Sum-rule bounds on the π polarizability of resorcinol

Resorcinol, C₆H₆O₂, has the SMILES Oc1cccc(O)c1, whose order numbers its heavy atoms. It is held planar, with these (y, z) in Å: O1 (1.11, 2.46), C2 (0.46, 1.26), C3 (−0.94, 1.28), C4 (−1.63, 0.08), C5 (−0.96, −1.15), C6 (0.44, −1.16), O7 (1.17, −2.31), C8 (1.15, 0.05), H on O1 (2.07, 2.31), H on O7 (0.57, −3.07). The other hydrogens lie on the outer bisectors, with C–H = 1.09 Å. Ĥ is the Coulomb Hamiltonian of 10 π electrons (48 more are frozen) in 8 orbitals: π₁² π₂² π₃² π₄² π₅² of Hartree–Fock (RHF) in cc-pVDZ, and the 3 virtual π combinations closest to the STO-3G space. Its rounded integrals define a finite-basis problem, not the continuum one. Energies are in Eh, with totals counted from E(RHF) = −380.453 Eh. The Fock levels are π₁ −0.600 (33% on O7), π₂ −0.575 (45% on O1), π₃ −0.463 (22% on C4), π₄ −0.332 (44% on C8), π₅ −0.308, π₆ 0.239 (36% on C4), π₇ 0.248 (33% on C6) and π₈ 0.466. Percentages are uncertified weights of orbitals on atoms and, below, of vectors in excitations i → a of the RHF determinant (only the largest are listed).

ψ is the lowest of 1176 ¹A′ states (in Cs). An excited state n, at ω above it, has strength s = |⟨n|Z|ψ⟩|², where Z sums the electrons' coordinates. Bound α_zz = 2Σs/ω, and likewise α_yy, in atomic units, from the sums m_k = Σsωᵏ, which are expectation values in ψ, and a sharp floor under ω. Bounds are rounded outwards. Widths are taken from the printed bounds; other table entries, intermediate steps and diagnostics use unrounded values.

Z takes ψ into 1175 excited ¹A′ states, as 43% π₅ → π₆ and 41% π₄ → π₇. The lowest (45% π₅ → π₆) has ω ≥ Δ = 0.241. Both ψ and Δ come from an untimed diagonalization, and are then verified. The sums are m₀ = 5.64598, m₁ = 2.35377, m₂ = 1.01129 and m₃ = 0.459754. Putting every ω at Δ gives Unsöld's α_zz ≤ 2m₀/Δ = 11.292/0.241 ≈ 46.9. The mean is a₁ = m₁/m₀ = 0.41689, so by convexity α_zz ≥ 11.292/0.41689 ≈ 27.0. With the variance b₁² = m₂/m₀ − a₁² ≈ 0.00532, the worst case is a 2×2 matrix with elements a₁, b₁ and a* that has one level at Δ. That needs a* = 0.241 + 0.00532/(0.41689 − 0.241) ≈ 0.2712, so α_zz ≤ 11.292/(0.41689 − 0.00532/0.2712) ≈ 28.5. From m₃ the true element is a₂ ≈ 0.8544, and 11.292/(0.41689 − 0.00532/0.8544) ≈ 27.49 is a lower bound again. In general the sums through m_2k fix k Lanczos steps, and α_zz = 2m₀/(a₁ − b₁²/(a₂ − b₂²/…)). As the derivatives of 1/ω alternate in sign, this is too low when cut off after a_k (Gauss), and too high when closed by the a* that puts a pole at Δ (Radau):
k | a_k | b_k | a* | α_zz ≥ | ≤ | width/middle
1 | 0.4169 | 0.07291 | 0.2712 | 27.0 | 28.5 | 5.4%
2 | 0.8544 | 0.2751 | 0.3708 | 27.49 | 27.63 | 0.51%
3 | 1.136 | 0.5551 | 0.6438 | 27.531 | 27.562 | 0.11%
4 | 1.149 | 0.5418 | 0.8221 | 27.5437 | 27.5526 | 0.032%
5 | 1.248 | 0.6356 | 1.190 | 27.5484 | 27.5513 | 0.011%

The 5 steps take 3 ms. At k = 2, Gauss puts the rounded strengths 5.501 at 0.405 and 0.145 at 0.866, and Radau 0.171 at 0.241, 5.399 at 0.414 and 0.076 at 0.987. The uncertified spectrum's main lines are 0.0372 at 0.242 (45% π₅ → π₆), 5.29 at 0.404 (47% π₄ → π₇) and 0.0878 at 0.598 (62% π₁ → π₇). Radau's pole at Δ gives 5.1% of its bound, but the real level only 1.1% of α_zz. The upper side has 58% of the unrounded slack. The oscillator strengths sum to 2m₁ = 4.71, against 10 active electrons.

Y takes ψ into 1175 excited ¹A′ states, as 47% π₅ → π₇, 34% π₄ → π₆ and 4.4% π₃ → π₆. The lowest (45% π₅ → π₆) has ω ≥ Δ = 0.241. Here m₀ = 4.728, so α_yy ≤ 9.456/0.241 ≈ 39.3, and then:
k | a_k | b_k | a* | α_yy ≥ | ≤ | width/middle
1 | 0.4274 | 0.07875 | 0.2743 | 22.1 | 23.4 | 5.7%
2 | 0.8309 | 0.2738 | 0.3757 | 22.51 | 22.65 | 0.62%
3 | 1.019 | 0.4689 | 0.5830 | 22.556 | 22.584 | 0.12%

By each table's last row, the difference α_zz − α_yy lies in [4.9644, 4.9953], and its sign is settled at k = 1. At a frequency ν < 0.241, 2/ω becomes 1/(ω − ν) + 1/(ω + ν). At k = 5, the ν² coefficient of α_zz lies in [168.87, 169.40], and α_zz(ν) in:
ν | k = 1 | k = 2 | k = 5
0.072 | [27.9, 29.7] | [28.38, 28.58] | [28.4535, 28.4599]
0.14 | [30.5, 34.3] | [31.19, 31.72] | [31.328, 31.362]
0.22 | [37.5, 69.7] | [38.8, 45.0] | [39.3, 40.5]

Changing O1–C2 from 1.36 Å (moving its two sides rigidly), with new orbitals:
O1–C2 | Δ | m₀ | a₁ | b₁ | α_zz at k = 1 | at k = 5
1.20 Å | 0.245 | 5.916 | 0.4156 | 0.0823 | [28.4, 30.2] | [29.1385, 29.1433]
1.50 Å | 0.239 | 5.454 | 0.4195 | 0.0704 | [26.0, 27.3] | [26.3976, 26.3997]
1.60 Å | 0.239 | 5.341 | 0.4213 | 0.0698 | [25.3, 26.6] | [25.7261, 25.7279]

So α_zz falls at each step from 1.20 Å to 1.60 Å.